How much charge puts SiF²²⁺'s 5gγ level at −8?

An electron in ℝ³ has H = −½Δ − λ(14/r_A + 9/r_B) in atomic units, with A and B fixed 0.25 apart. 5gγ is the lowest level with axial angular momentum 4. We enclose the coupling λ at which its energy is −8.

Bounds are rounded outwards (lower ones down, upper ones up), and the denominator ⟨P·WP⟩ is rounded down. Gaps come from the printed bounds.

Put ξ = (r_A+r_B)/0.25, η = (r_B−r_A)/0.25 and ψ = (x+iy)⁴e^(−0.5ξ)P(ξ,η), with AB along z. Times 2r_Ar_B, the equation becomes LP = λWP, with W = 5.75ξ + 1.25η ≥ 4.5 and
LP = −(ξ²−1)(P_ξξ − P_ξ) − 10ξ(P_ξ − 0.5P) − (1−η²)(P_ηη − 0.25P) + 10ηP_η.
L is symmetric for the weight [(ξ²−1)(1−η²)]⁴e^(−ξ), under which ξ and η are independent, with ⟨ξ⟩ = 2431/266, ⟨ξ²⟩ = 12288/133, ⟨η²⟩ = 1/11, ⟨η⁴⟩ = 3/143 and ⟨η⁶⟩ = 1/143.

λ is the lowest eigenvalue of this problem, and Temple's bound needs a floor ρ under the second. The values of 1/λ are the eigenvalues of the attraction relative to −½Δ + 8. For one charge Z they are (1/4)Z times 1/5 (once), 1/6, 1/7, …, from hydrogen's levels at m = 4. By Weyl's inequality, the sum's second is at most A's second plus B's first. So 1/λ₂ ≤ (7/2)(1/6) + (9/4)(1/5), and ρ = 30/31 will do. Adding the two top ones already gives λ ≥ 20/23.

L acts as
L(1) = 0.25 + 5ξ − 0.25η²,
L(η) = 10.25η + 5ξη − 0.25η³,
so P = 8 + η has LP = 2 + 40ξ + 10.25η + 5ξη − 2η² − 0.25η³ and WP = 46ξ + 10η + 5.75ξη + 1.25η².
Then ⟨P·LP⟩/⟨P·WP⟩ ≈ 2944.137/3369.783, the mean, is between 0.87368 and 0.87369, so λ ≤ 0.87369. The residual f = LP − 0.87WP is
2 − 0.02ξ + 1.55η − 0.0025ξη − 3.0875η² − 0.25η³.
Averaged over η, f² is about 3.280 − 0.06945ξ + 0.0004006ξ², and its exact coefficients give ⟨f²⟩ ≤ 2.69. The variance is at most ⟨f²/W⟩/⟨P·WP⟩, and W ≥ 4.5 puts that under 2.69/(4.5×3369.783) ≤ 0.000178. Temple's bound, mean − variance/(ρ − mean), is λ ≥ 0.87368 − 0.000178/(30/31 − 0.87369) ≥ 0.8717.

Goerisch's device recovers what W ≥ 4.5 wastes: for any polynomial w, ⟨f²/W⟩ ≤ 2⟨fw⟩ − ⟨Ww²⟩ + ⟨(f−Ww)²⟩/4.5. From 0.598 at w = 0, the best w of degrees (0,1) in ξ and η gives 0.143 (λ ≥ 0.87322), (1,2) gives 0.0686 (λ ≥ 0.87346), (1,4) gives 0.0686 (λ ≥ 0.87346), (2,6) gives 0.0606 (λ ≥ 0.87348) and (4,8) gives 0.0584 (λ ≥ 0.87349).

At w = 0, dropping any term but the 8 from 8 + η leaves [0.8671, 0.8739] without η.

Lehmann's method maximizes Temple's bound over all P of given degrees in ξ and η, still with ρ = 30/31. The small w has the same degrees as P, and the large w, which the gap refers to, one more in ξ and two more in η. Each row raises whichever degree turns out to help more.
degrees | λ ≥ (small w) | λ ≥ (large w) | λ ≤ | gap/λ | time
(0,0) | 0.86875 | 0.87328 | 0.87390 | 0.071% | 2 ms
(0,1) | 0.873406 | 0.873623 | 0.873684 | 0.0070% | 3 ms
(1,1) | 0.873568 | 0.873656 | 0.873675 | 0.0022% | 6 ms
(2,1) | 0.873593 | 0.873663 | 0.873674 | 0.0013% | 10 ms
(2,2) | 0.8736645 | 0.8736691 | 0.8736719 | 0.00032% | 30 ms
(3,2) | 0.87366958 | 0.87367092 | 0.87367177 | 9.7×10⁻⁵% | 40 ms
(4,2) | 0.87367091 | 0.87367143 | 0.87367175 | 3.7×10⁻⁵% | 70 ms
(5,2) | 0.87367131 | 0.87367161 | 0.87367175 | 1.6×10⁻⁵% | 0.1 s

By scaling, charges 14 and 9 at the distance 0.25λ have the energy (−8)/λ². By the virial theorem, distance times energy falls as they part, so SiF²²⁺ at 0.25 has 5gγ below (−8)/0.873672 ≤ −9.156.